Electron capture from hydrogen (n = 2) into S¹⁵⁺ (n = 18)

An electron in ℝ³ has H = −½Δ − 16/r_A − 1/r_B in atomic units, with A and B fixed R apart. In ξ = (r_A+r_B)/R and η = (r_B−r_A)/R, the level 19xσ of SH¹⁶⁺ has axial angular momentum m = 0, no node in ξ and 18 nodes in η, and 20yσ has one more in η (the names are those of the united atom). How close do their energies E come for 50 ≤ R ≤ 60?

Bounds are rounded outwards (lower ones down, upper ones up). Percentages and the tables' bounds on the gap come from the printed numbers.

A's n = 18 parabolic state with n₁ = 0, n₂ = 17 has E ≈ −32/81 − 1/R − 459/(16R²) − 892.9/R³, and B's n = 2 state with n₂ = 1 has E ≈ −1/8 − 16/R − 48/R² − 96/R³. To order 1/R these uncertified curves meet at 15/(175/648) = 55.5, and with all their terms at 55.9. Their combinations have 17 + 1 = 18 or 19 nodes in η.

With E = −2p²/R², 2r_Ar_B(H−E) is the sum of X = −∂(ξ²−1)∂ + p²(ξ²−1) − 17Rξ on ξ > 1 and Y = −∂(1−η²)∂ + p²(1−η²) − 15Rη on |η| < 1. Both levels use X's lowest eigenvalue α, with Y's 19th or 20th β. Those never coincide, so 19xσ and 20yσ can't cross. As α + β grows with p and vanishes at a level, the level is above a trial energy exactly when α + β > 0 there. On Laguerre and Legendre series, X and Y are diagonal plus a sum of squares. Dropping the squares beyond a cut gives exact floors under α and β, and zeroing the coefficients beyond it gives ceilings.
At R = 55.2 and p = 25.8, 19xσ has α ≤ −908 and β ≤ 906, so α + β ≤ −2, and 20yσ has α ≥ −908.4 and β ≥ 910.8, so α + β ≥ 2.4. In Y, 665.6(1−η²) − 828.0η crests at η = −0.62 with the value 923.1, 17.1 above 19xσ's β ≈ 906.0, so the electron has to tunnel from B to A.

At 55.2, cuts at N Laguerre and L Legendre terms give:
N | L | 19xσ | 20yσ | apart by at least | time
4 | 33 | [−0.946, −0.415] | [−0.798, −0.383] | overlap | 30 ms
4 | 36 | [−0.744, −0.433] | [−0.645, −0.406] | overlap | 20 ms
4 | 39 | [−0.600, −0.435] | [−0.533, −0.422] | overlap | 30 ms
4 | 42 | [−0.4447, −0.4377] | [−0.4355, −0.4310] | 0.0022 | 30 ms
4 | 46 | [−0.4399, −0.4393] | [−0.4340, −0.4328] | 0.0053 | 30 ms
5 | 50 | [−0.43936, −0.43935] | [−0.43285, −0.43284] | 0.0065 | 30 ms

From 50 to 60 the two trade places. The last column has each one's probability (uncertified) of being on B's side of the crest in Y's potential.
R | 19xσ | 20yσ | gap ≤ | on B
50 | [−0.471, −0.470] | [−0.446, −0.445] | 0.026 | 0.78, 0.18
51 | [−0.464, −0.463] | [−0.444, −0.443] | 0.021 | 0.78, 0.19
54 | [−0.4451, −0.4450] | [−0.4368, −0.4367] | 0.0084 | 0.59, 0.36
55.2 | [−0.439358, −0.439357] | [−0.432844, −0.432843] | 0.00652 | 0.29, 0.65
56.5 | [−0.4355, −0.4354] | [−0.4268, −0.4267] | 0.0088 | 0.06, 0.88
60 | [−0.430, −0.429] | [−0.409, −0.408] | 0.022 | <0.01, 0.93

A table says nothing between its rows, but the product RE falls as R grows, by the virial theorem. So on a stretch [x, y] the gap is at least (y × 20yσ's floor at y − x × 19xσ's ceiling at x)/y. For instance,
on [57.7, 60], (57.7×0.433 − 60×0.409)/60 ≥ 0.00740;
on [56.5, 57.7], (56.5×0.4354 − 57.7×0.4205)/57.7 ≥ 0.00584;
on [55.81, 56.5], (55.81×0.4372 − 56.5×0.4268)/56.5 ≥ 0.00506;
on [55.3, 55.81], (55.3×0.4389 − 55.81×0.4302)/55.81 ≥ 0.00468;
on [54.82, 55.3], (54.82×0.4409 − 55.3×0.4325)/55.3 ≥ 0.00457;
on [54.22, 54.82], (54.22×0.4438 − 54.82×0.4343)/54.82 ≥ 0.00464;
on [50.9, 53.2], (50.9×0.4644 − 53.2×0.4388)/53.2 ≥ 0.00552;
on [50, 50.9], (50×0.47 − 50.9×0.444)/50.9 ≥ 0.0176.
9 stretches prove a gap of at least 0.00400, 20 stretches (0.8 s) prove 0.00600, and 41 stretches (2.0 s) prove 0.00640. So the least gap is in [0.00640, 0.00652], which fixes it to 1.9%; its top end is 5.2% of hydrogen's n = 2 binding energy.

The slopes of the two series differ by 15/R² + 38.6/R³ − 2391/R⁴ = 0.00489 at R = 55.2. With that, Landau–Zener theory (no bound) gives even odds of capture in one passage at the radial speed π(0.00652)²/(2 ln 2 × 0.00489) = 0.020.